The Hartree–Fock weight in HgH₂, from energy moments

HgH₂ is linear, in the order H–Hg–H along z. It has Hg–H = 1.66 Å. Ĥ is the Coulomb Hamiltonian of 4 electrons (18 more are frozen) in 22 orbitals: 3σg² 2σu² of Hartree–Fock (RHF) in def2-TZVP (whose core potential replaces a further 60 electrons, not counted in the labels), and the span of their 20 most occupied MP2 natural virtuals. Its rounded integrals define a finite-basis problem, not the continuum one. Energies are in mEh, with totals counted from E(RHF) = −153.650 Eh. The lowest Fock levels are 3σg −462, 2σu −396, 2πu 131, 4σg 240, 5σg 413 and 3σu 422. Percentages are uncertified weights of vectors in excitations i → a of the RHF determinant (only the largest are listed).

ψ is the lowest of 2743 ¹Ag states (in D₂h), with energy E₀. Bound w = |⟨Φ|ψ⟩|², for the RHF determinant Φ, from its Lanczos coefficients a_k (diagonal) and b_k, which encode its energy moments, and a sharp floor under the second level. Bounds are rounded outwards. Widths are taken from the printed bounds; other table entries, intermediate steps and diagnostics use unrounded values.

As exceptions, (V/D)², the share of the variance and the share of the slack come from the printed numbers.

The second ¹Ag level (82% 3σg → 4σg), rounded down, is β = 358. A verified Cholesky factorization of Ĥ − β plus a rank-one term proves that only ψ lies below it (this step needs the whole matrix, and is not timed below). So w is Φ's whole weight below 358. These are the heaviest excitations in ψ, each with the norm V and mean energy D of its part of ĤΦ, and the first-order weight (V/D)² (all uncertified):
excitation | coupling V | energy D | (V/D)² | weight in ψ
2σu² → 4σg² | 77 | 798 | 0.0093 | 0.0093
3σg² → 2πu² | 69 | 761 | 0.0082 | 0.0077
3σg 2σu → 2πu 2πg | 70 | 1180 | 0.0035 | 0.0035
3σg 2σu → 4σg 4σu | 42 | 1203 | 0.0012 | 0.0018
3σg 2σu → 4σg 3σu | 36 | 1076 | 0.0011 | 0.0014

Their V² make up 21% of the variance, b₁² = 296.50². With a₁ = 0, Cantelli's inequality gives w ≥ 358²/(358² + 296.50²) ≈ 0.593. Next, a₂ = 2506.64, so the Ritz values are 1253.32 ∓ √(1253.32² + 296.50²) = −34.59 and 2541.23. As E₀ is below the first, averaging (Ĥ − 2541.23)² in Φ gives w ≤ (296.50² + 2541.23²)/2575.82² ≈ 0.987 (Gauss). For the other side, the pivots of the Lanczos matrix minus β start from d₁ = −358, with d₂ = 2506.64 − 358 + 296.50²/358 = 2394.2. Closing the chain with a* = β + b₂²/d₂ = 358 + 1261.40²/2394.2 = 1022.6 makes β an eigenvalue, with the levels −77.3, 358 and 3248.5 (Gauss–Radau) and the lowest eigenvector (1, −0.2607, 0.2990). No spectrum with these moments has less weight below β (Chebyshev–Markov–Stieltjes), so w ≥ 1/(1 + 0.2607² + 0.2990²) ≈ 0.864.

Repeating this for 10 steps (100 ms to find a_k and b_k), the lowest levels also enclose E₀ (Lehmann, Ritz). The last column uses the uncertified w = 0.96192:
k | a_k | b_k | d_k | a* | E₀ ≥ | E₀ ≤ | w ≥ | w ≤ | width/(1 − w)
1 | 0 | 297 | −358 | 112 | −245.6 | 0 | 0.593 | 1 | 11
2 | 2507 | 1261 | 2394 | 1023 | −77.3 | −34.5 | 0.864 | 0.987 | 3.2
3 | 2570 | 1140 | 1547 | 1198 | −56.3 | −45.2 | 0.928 | 0.973 | 1.2
4 | 3958 | 2270 | 2761 | 2225 | −51.4 | −47.2 | 0.947 | 0.968 | 0.55
5 | 5092 | 2026 | 2867 | 1789 | −49.6 | −48.1 | 0.9568 | 0.9647 | 0.21
6 | 4377 | 2267 | 2588 | 2343 | −48.98 | −48.42 | 0.9598 | 0.9635 | 0.097
7 | 5294 | 2703 | 2951 | 2834 | −48.80 | −48.54 | 0.9610 | 0.9629 | 0.050
8 | 5454 | 2519 | 2620 | 2780 | −48.73 | −48.61 | 0.96157 | 0.96249 | 0.024
9 | 5060 | 2353 | 2280 | 2786 | −48.696 | −48.645 | 0.96178 | 0.96225 | 0.012
10 | 4872 | 2326 | 2086 | 2951 | −48.686 | −48.663 | 0.96187 | 0.96210 | 0.0060

At k = 3, 75% of the slack is in the lower bound, whose spectrum puts 0.058 at 358. The true second level has 0.0029, and the heaviest excited levels have 0.0029 at 358 (82% 3σg → 4σg), 0.0023 at 760 (37% 2σu² → 2πu²) and 0.0099 at 814 (50% 3σg² → 4σg²), uncertified. Lowering β to 155 or 33 would leave w ≥ 0.833 or 0.483. Knowing E₀ = −48.68 would give Eckart's w ≥ 358/406.68 ≈ 0.880, and Gordon's w ≤ 1/(1 + (48.68/296.50)²) ≈ 0.974, and then [0.942, 0.965] at k = 2, [0.9575, 0.9632] at k = 3 and [0.9603, 0.9626] at k = 4.